Density-matrix bounds for CNS⁻ as the C–N bond stretches, (8e, 8o)

The model geometry is linear, with these bond lengths in Å: C–N 1.18; N–S 1.66. From there C–N is set to r = 1, 1.18, 1.4, 1.7, 2, 2.4 and 2.9 Å, the pieces moving rigidly. At each point H is the Coulomb Hamiltonian of 8 electrons in the 8 natural orbitals of a ¹A₁ CASSCF/cc-pVDZ solution, with 11 inner orbitals (7 a₁, 2 b₁, 2 b₂) kept full. This finite model is defined by its integrals in double precision, and its lower bounds say nothing about the continuum.

Orbitals at 1.18 Å (C2v labels; main atomic weights):
1 (a₁): σ(C–N); C 2p 43%, N 2s 38%
2 (a₁): σ(N–S); N 2p 43%, S 3p 35%
3 (b₁), 4 (b₂): π(C–N); N 2p 62%, C 2p 37%
5 (b₁), 6 (b₂): π*(C–N); C 2p 57%, N 2p 33%
7 (a₁): σ*(N–S); S 3p 51%, N 2s 21%
8 (a₁): σ*(C–N); C 2p 33%, N 2p 25%, C 2s 21%

E(r) is H's lowest singlet eigenvalue, in millihartree (mEh) from −489.832 hartree. The correlation energy will mean its depth below the restricted Hartree–Fock solution of H that is reached from Φ, the closed-shell determinant of these orbitals with most weight in that state. How do the lower bounds hold up along this path, and do MP2 or coupled cluster fall below them?

Energy bounds are rounded outwards (lower ones down, upper ones up), and MP2, CCSD and CCSD(T) energies towards E. The bounds' gaps, and the percentages that follow, come from the printed numbers.

⟨H⟩ is linear in the one- and two-electron density matrices (the moments), so its minimum under conditions that every state obeys is a lower bound, here certified in interval arithmetic. The minimizing moments are called the optimum. With annihilators a, occupations n = a†a and their total N, ⟨B†B⟩ ≥ 0 for any linear combination B of monomials aa (D), a†a† (Q) or a†a (G). For aaa (T1) or a†aa (T2), the three-electron terms cancel in ⟨B†B + BB†⟩ ≥ 0. The moments are spin-invariant, and obey the sum rules ⟨X(N − 8)⟩ = ⟨XS_z⟩ = 0 for X = 1 or a†a.

Full CI gives the trial state Ψ (¹A₁), which is numerically exact, so the gaps below are the lower bounds' own slack.
r | natural occupations | weight of Φ | correlation energy | E ≤
1 Å | 1.99 1.98 1.97 1.97 0.03 0.03 0.02 0.01 | 0.95 | 119 | −38.947
1.18 Å | 1.98 1.98 1.95 1.95 0.05 0.05 0.02 0.02 | 0.93 | 144 | −144.142
1.4 Å | 1.98 1.97 1.92 1.92 0.08 0.08 0.03 0.02 | 0.90 | 178 | −90.094
1.7 Å | 1.98 1.94 1.81 1.81 0.19 0.19 0.06 0.02 | 0.80 | 233 | 32.61
2 Å | 1.98 1.94 1.56 1.56 0.44 0.44 0.06 0.03 | 0.58 | 229 | 112.44
2.4 Å | 1.98 1.97 1.22 1.22 0.78 0.78 0.03 0.03 | 0.32 | 212 | 152.639
2.9 Å | 1.99 1.97 1.08 1.08 0.92 0.92 0.03 0.01 | 0.23 | 208 | 168.334

Lower bounds, with each gap as a share of the correlation energy:
r | DQ | DQG | DQG+T1 | DQG+T1+T2
1 Å | −744 (592%) | −49.48 (8.9%) | −42.34 (2.9%) | −39.350 (0.34%)
1.18 Å | −1043 (624%) | −157.95 (9.6%) | −149.12 (3.5%) | −144.881 (0.51%)
1.4 Å | −1244 (648%) | −108.94 (11%) | −98.05 (4.5%) | −91.612 (0.85%)
1.7 Å | −1579 (692%) | 5.8 (12%) | 19.30 (5.7%) | 29.02 (1.5%)
2 Å | −1662 (775%) | 85.6 (12%) | 99.22 (5.8%) | 108.02 (1.9%)
2.4 Å | −1359 (713%) | 134.74 (8.4%) | 146.71 (2.8%) | 151.194 (0.68%)
2.9 Å | −1087 (604%) | 155.99 (5.9%) | 165.30 (1.5%) | 167.833 (0.24%)
mean seconds | 0.1 | 0.2 | 0.5 | 2.5

Next is the DQG optimum, uncertified. An eigenvalue is the least value of a condition's mean square over B with coefficients of norm 1 (– if above −10⁻⁵).
r | DQG gap | largest difference from Ψ's occupations | T1 eigenvalue | T2 eigenvalue | gap closed by T1
1 Å | 10.533 | 0.0038 | −0.0053 | −0.0068 | 68%
1.18 Å | 13.808 | 0.0066 | −0.0069 | −0.0092 | 64%
1.4 Å | 18.846 | 0.013 | −0.0093 | −0.013 | 58%
1.7 Å | 26.81 | 0.015 | −0.013 | −0.019 | 50%
2 Å | 26.84 | 0.022 | −0.016 | −0.023 | 51%
2.4 Å | 17.899 | 0.056 | −0.016 | −0.032 | 67%
2.9 Å | 12.344 | 0.049 | −0.041 | −0.071 | 75%

At 1.18 Å, Ψ has the leading weights |22220000⟩ 0.933, |22111100⟩ 0.015, |22022000⟩ 0.011 (digits are occupations of that point's natural orbitals, in order). The DQG optimum violates T1, for example on orbitals 1 [σ(C–N)], 2 [σ(N–S)], 7 [σ*(N–S)] and 8 [σ*(C–N)]. Take B₁ = a₈↑a₇↓a₁↑ and B₂ = a₈↑a₇↓a₂↑ (braces are anticommutators).
rounded mean of | Ψ | DQG
{B₁†, B₁} = n₁↑n₇↓n₈↑ + (1−n₁↑)(1−n₇↓)(1−n₈↑) = 1 − n₁↑ − n₇↓ − n₈↑ + n₁↑n₇↓ + n₁↑n₈↑ + n₇↓n₈↑ | 0.0029 | 0.0018
{B₂†, B₂} = n₂↑n₇↓n₈↑ + (1−n₂↑)(1−n₇↓)(1−n₈↑) | 0.0030 | 0.0008
{B₁†, B₂} = [n₇↓n₈↑ − (1−n₇↓)(1−n₈↑)]a†₁↑a₂↑ = −(1 − n₇↓ − n₈↑)a†₁↑a₂↑ | −0.0022 | −0.0031
In the last column the cross term's size exceeds the Cauchy–Schwarz limit √(0.0018×0.0008) = 0.0012. For B = B₁ + B₂, ⟨B†B + BB†⟩ = 0.0018 + 0.0008 − 2×0.0031 = −0.0036, against 0.0015 in Ψ. Alone, this 2×2 block gives E ≥ −157.67, closing 2.0% of the gap.

That optimum also violates T2, for example on orbitals 1 [σ(C–N)], 2 [σ(N–S)] and 8 [σ*(C–N)]. Take B₁ = a†₂↓a₈↑a₁↑ and B₂ = a†₂↓a₈↑a₂↑.
rounded mean of | Ψ | DQG
{B₁†, B₁} = n₁↑(1−n₂↓)n₈↑ + (1−n₁↑)n₂↓(1−n₈↑) = n₂↓ − n₁↑n₂↓ + n₁↑n₈↑ − n₂↓n₈↑ | 0.0033 | 0.0023
{B₂†, B₂} = n₂↑(1−n₂↓)n₈↑ + (1−n₂↑)n₂↓(1−n₈↑) | 0.0029 | 0.0008
{B₁†, B₂} = [(1−n₂↓)n₈↑ − n₂↓(1−n₈↑)]a†₁↑a₂↑ = −(n₂↓ − n₈↑)a†₁↑a₂↑ | −0.0026 | −0.0031
In the last column the cross term's size exceeds the Cauchy–Schwarz limit √(0.0023×0.0008) = 0.0014. For B = B₁ + B₂, ⟨B†B + BB†⟩ = 0.0023 + 0.0008 − 2×0.0031 = −0.0031, against 0.0010 in Ψ. Alone, this 2×2 block gives E ≥ −157.74, closing 1.5% of the gap.

At 2 Å, where the DQG gap is largest in mEh, Ψ has the leading weights |22220000⟩ 0.578, |22022000⟩ 0.109, |22200200⟩ 0.109. The DQG optimum violates T2, for example on orbitals 2 [σ(C–N)], 5, 6 [π*(C–N)] and 7 [σ*(C–N)]. Take B₁ = a†₅↓a₇↑a₅↑, B₂ = a†₆↓a₇↑a₆↑ and B₃ = a†₂↓a₇↑a₂↑.
rounded mean of | Ψ | DQG
{B₁†, B₁} = n₅↑(1−n₅↓)n₇↑ + (1−n₅↑)n₅↓(1−n₇↑) = n₅↓ − n₅↑n₅↓ + n₅↑n₇↑ − n₅↓n₇↑ | 0.054 | 0.063
{B₂†, B₂} = n₆↑(1−n₆↓)n₇↑ + (1−n₆↑)n₆↓(1−n₇↑) | 0.054 | 0.063
{B₃†, B₃} = n₂↑(1−n₂↓)n₇↑ + (1−n₂↑)n₂↓(1−n₇↑) | 0.012 | 0.003
{B₁†, B₂} = [n₇↑ + (1−n₇↑)]a†₅↑a†₆↓a₆↑a₅↓ = a†₅↑a†₆↓a₆↑a₅↓ | −0.049 | −0.062
{B₁†, B₃} = [n₇↑ + (1−n₇↑)]a†₂↓a†₅↑a₅↓a₂↑ = a†₂↓a†₅↑a₅↓a₂↑ | 0.002 | 0.008
{B₂†, B₃} = [n₇↑ + (1−n₇↑)]a†₂↓a†₆↑a₆↓a₂↑ = a†₂↓a†₆↑a₆↓a₂↑ | 0.002 | 0.008
For B = B₁ + B₂ − B₃, the last column gives ⟨B†B + BB†⟩ = 0.063 + 0.063 + 0.003 − 2×0.062 − 2×0.008 − 2×0.008 = −0.027, against 0.014 in Ψ. Alone, this 3×3 block gives E ≥ 86.6, closing 3.7% of the gap.

That optimum also violates T1, for example on orbitals 2 [σ(C–N)], 3 [π(C–N)], 5 [π*(C–N)] and 7 [σ*(C–N)]. Take B₁ = a₅↑a₂↓a₂↑ and B₂ = a₇↑a₃↓a₂↑.
rounded mean of | Ψ | DQG
{B₁†, B₁} = n₂↑n₂↓n₅↑ + (1−n₂↑)(1−n₂↓)(1−n₅↑) = 1 − n₂↑ − n₂↓ − n₅↑ + n₂↑n₂↓ + n₂↑n₅↑ + n₂↓n₅↑ | 0.212 | 0.211
{B₂†, B₂} = n₂↑n₃↓n₇↑ + (1−n₂↑)(1−n₃↓)(1−n₇↑) | 0.010 | 0.001
{B₁†, B₂} = [n₂↑ + (1−n₂↑)]a†₂↓a†₅↑a₇↑a₃↓ = a†₂↓a†₅↑a₇↑a₃↓ | 0.032 | 0.033
In the last column the cross term's size exceeds the Cauchy–Schwarz limit √(0.211×0.001) = 0.015. For B = B₁ − 5B₂, ⟨B†B + BB†⟩ = 0.211 + 25×0.001 − 10×0.033 = −0.094, against 0.142 in Ψ. Alone, this 2×2 block gains next to nothing.

At 2.9 Å, Ψ has the leading weights |22111100⟩ 0.237, |22220000⟩ 0.228, |22022000⟩ 0.181. The DQG optimum violates T1, for example on orbitals 3, 4 [π(C–N)] and 5, 6 [π*(C–N)]. Take B₁ = a₆↓a₆↑a₅↑ and B₂ = a₆↑a₄↓a₃↑.
rounded mean of | Ψ | DQG
{B₁†, B₁} = n₅↑n₆↑n₆↓ + (1−n₅↑)(1−n₆↑)(1−n₆↓) = 1 − n₅↑ − n₆↑ − n₆↓ + n₅↑n₆↑ + n₅↑n₆↓ + n₆↑n₆↓ | 0.385 | 0.275
{B₂†, B₂} = n₃↑n₄↓n₆↑ + (1−n₃↑)(1−n₄↓)(1−n₆↑) | 0.042 | 0.078
{B₁†, B₂} = −[n₆↑ + (1−n₆↑)]a†₅↑a†₆↓a₄↓a₃↑ = −a†₅↑a†₆↓a₄↓a₃↑ | 0.126 | 0.166
In the last column the cross term's size exceeds the Cauchy–Schwarz limit √(0.275×0.078) = 0.146. For B = B₁ − 2B₂, ⟨B†B + BB†⟩ = 0.275 + 4×0.078 − 4×0.166 = −0.077, against 0.049 in Ψ. Alone, this 2×2 block gives E ≥ 156.03, closing 0.3% of the gap.

MP2, CCSD (iterated from the CISD amplitudes) and CCSD(T) are floating-point values for the same H, on the restricted Hartree–Fock solution that Φ relaxes to. A value below a lower bound is marked with the first rung that shows it. A – means that the method was not run, the reference being too poor, or did not converge. Unmarked values lie above E.
r | HOMO–LUMO gap (hartree) | MP2 | CCSD | CCSD(T)
1 Å | 1.13 | −33.7 | −38.16 | −38.27
1.18 Å | 0.90 | −143.03 | −142.55 | −142.77
1.4 Å | 0.68 | −99.8 < DQG+T1 | −86.4 | −87.1
1.7 Å | 0.46 | 24.9 < DQG+T1+T2 | 41.8 | 36.8
2 Å | 0.42 | 280.1 | 114.40 | 40.3 < DQG
2.4 Å | 0.39 | 328.6 | – | –
2.9 Å | 0.34 | 344.2 | 288.5 | 288.4
MP2 is below this H's exact energy at 1.4 Å and 1.7 Å, at 1.4 Å by at least −91.612 − (−99.8) = 8.188 mEh (4.6% of the correlation energy). CCSD(T) is below this H's exact energy at 2 Å, by at least 108.02 − 40.3 = 67.72 mEh (30% of the correlation energy).

One point's lower bound and another's upper bound enclose E(2.9 Å) − E(1.18 Å), which the trial energies put at 312.476.
conditions | at least | at most | width over that
DQG | 155.99 − (−144.142) = 300.132 | 168.334 − (−157.95) = 326.284 | 8.4%
DQG+T1 | 165.30 − (−144.142) = 309.442 | 168.334 − (−149.12) = 317.454 | 2.6%
DQG+T1+T2 | 167.833 − (−144.142) = 311.975 | 168.334 − (−144.881) = 313.215 | 0.40%
DQG proves that 1.18 Å is the lowest of these points in this orbital space, whereas DQ cannot rule out 1 Å, 1.4 Å, 1.7 Å, 2 Å, 2.4 Å or 2.9 Å.